Temple and Schur bounds for V₅ as a triangular bipyramid

All 5 sites are V⁴⁺ (s = 1/2). H = Σ J Sᵢ·Sⱼ over 9 bonds (model values, cm⁻¹):
J = 200 on 1–4, 1–5, 2–5, 3–4, 3–5
J = 150 on 2–4
J = 100 on 1–2, 1–3
J = 70 on 2–3
Bound E(S), the lowest energy of total spin S, and find the ground state's spin.

Bounds are rounded outwards (lower ones down, upper ones up), and the squared elements w and the terms of Schur's sum are rounded up. Errors and differences come from the printed numbers.

With S(…) summing spins, H is H₀ = 70 S₂·S₃ + 100 S₁·S(2,3) + 200 S(1,2,3)·S(4,5) plus V = −50 S₂·S₄. If S(2,3), S(1,2,3) and S(4,5) have spins a, b and c, H₀ has Kambe's levels ε = −15 a(a+1) − 50 b(b+1) − 100 c(c+1) + 100 S(S+1) − 90. Also −50 S₂·S₄ ≥ −50×(1/2)×(1/2) = −12.5.

By Weyl, a sector's nth level is at least its nth ε − 12.5; ρ is this bound for n = 2. Its first Kambe state has ⟨H⟩ = η ≥ E, where each bond of V adds J × projection factors × the dot product of the groups it joins. V's squared elements w to other states follow from 6j symbols, and only nonzero ones are listed. Temple gives E ≥ η − Σw/(ρ − η) if η < ρ. The Schur complement gives E ≥ L if L < ρ and Σ w/(ε − 12.5 − L) ≤ η − L.

S = 1/2, 5 multiplets: (a, b, c) = (1, 3/2, 1) at ε = −432.5, (1, 1/2, 1) at −282.5, (0, 1/2, 1) at −252.5, (1, 1/2, 0) at −82.5, …
  η = −432.5 − 50×(1/3)×(1/2)×(−5/2) = −1235/3, between −411.667 and −411.666, and ρ = −295.
  To (1, 1/2, 1) at −282.5: w = 50²×1/72 < 34.73
  To (0, 1/2, 1) at −252.5: w = 50²×1/24 < 104.2
  To (1, 1/2, 0) at −82.5: w = 50²×1/24 < 104.2
  To (0, 1/2, 0) at −52.5: w = 50²×1/8 = 312.5
  Temple: E ≥ −411.667 − 555.63/116.666 ≥ −416.43.
  Schur: L = −413.89 works, as 34.73/118.89 + 104.2/148.89 + 104.2/318.89 + 312.5/348.89 ≤ 0.293 + 0.7 + 0.327 + 0.896 = 2.216 ≤ 2.223.

S = 3/2, 4 multiplets: (a, b, c) = (1, 3/2, 1) at ε = −132.5, (1, 1/2, 1) at 17.5, (0, 1/2, 1) at 47.5, (1, 3/2, 0) at 67.5.
  η = −132.5 − 50×(1/3)×(1/2)×(−1) = −745/6, between −124.167 and −124.166, and ρ = 5.
  To (1, 1/2, 1) at 17.5: w = 50²×5/144 < 86.81
  To (0, 1/2, 1) at 47.5: w = 50²×5/48 < 260.5
  To (1, 3/2, 0) at 67.5: w = 50²×5/48 < 260.5
  Temple: E ≥ −124.167 − 607.81/129.166 ≥ −128.88.
  Schur: L = −127.85 works, as 86.81/132.85 + 260.5/162.85 + 260.5/182.85 ≤ 0.654 + 1.6 + 1.425 = 3.679 ≤ 3.683.

Diagonalization certifies −413.743 ≤ E(1/2) ≤ −413.742. Errors from that upper end, relative to η − E ≈ −411.666 + 413.742 = 2.076, with Schur and Ritz keeping the lowest Kambe states exactly:
  Weyl: ≥ −445 (1506%)
  Temple: ≥ −416.43 (129%)
  1 state: ≥ −413.89 (7.1%), ≤ −411.666 (100%)
  2 states: ≥ −413.90 (7.6%), ≤ −411.90 (89%)
  3 states: ≥ −413.784 (2.0%), ≤ −412.63 (54%)
  4 states: ≥ −413.772 (1.4%), ≤ −412.94 (39%)
Schur's bound holds at every size, but need not rise with it.

For other spins Weyl gives E(5/2) ≥ 355 from (1, 3/2, 1). So S = 1/2 is lowest, by between −127.85 + 413.742 = 285.892 and −124.166 + 413.743 = 289.577 cm⁻¹.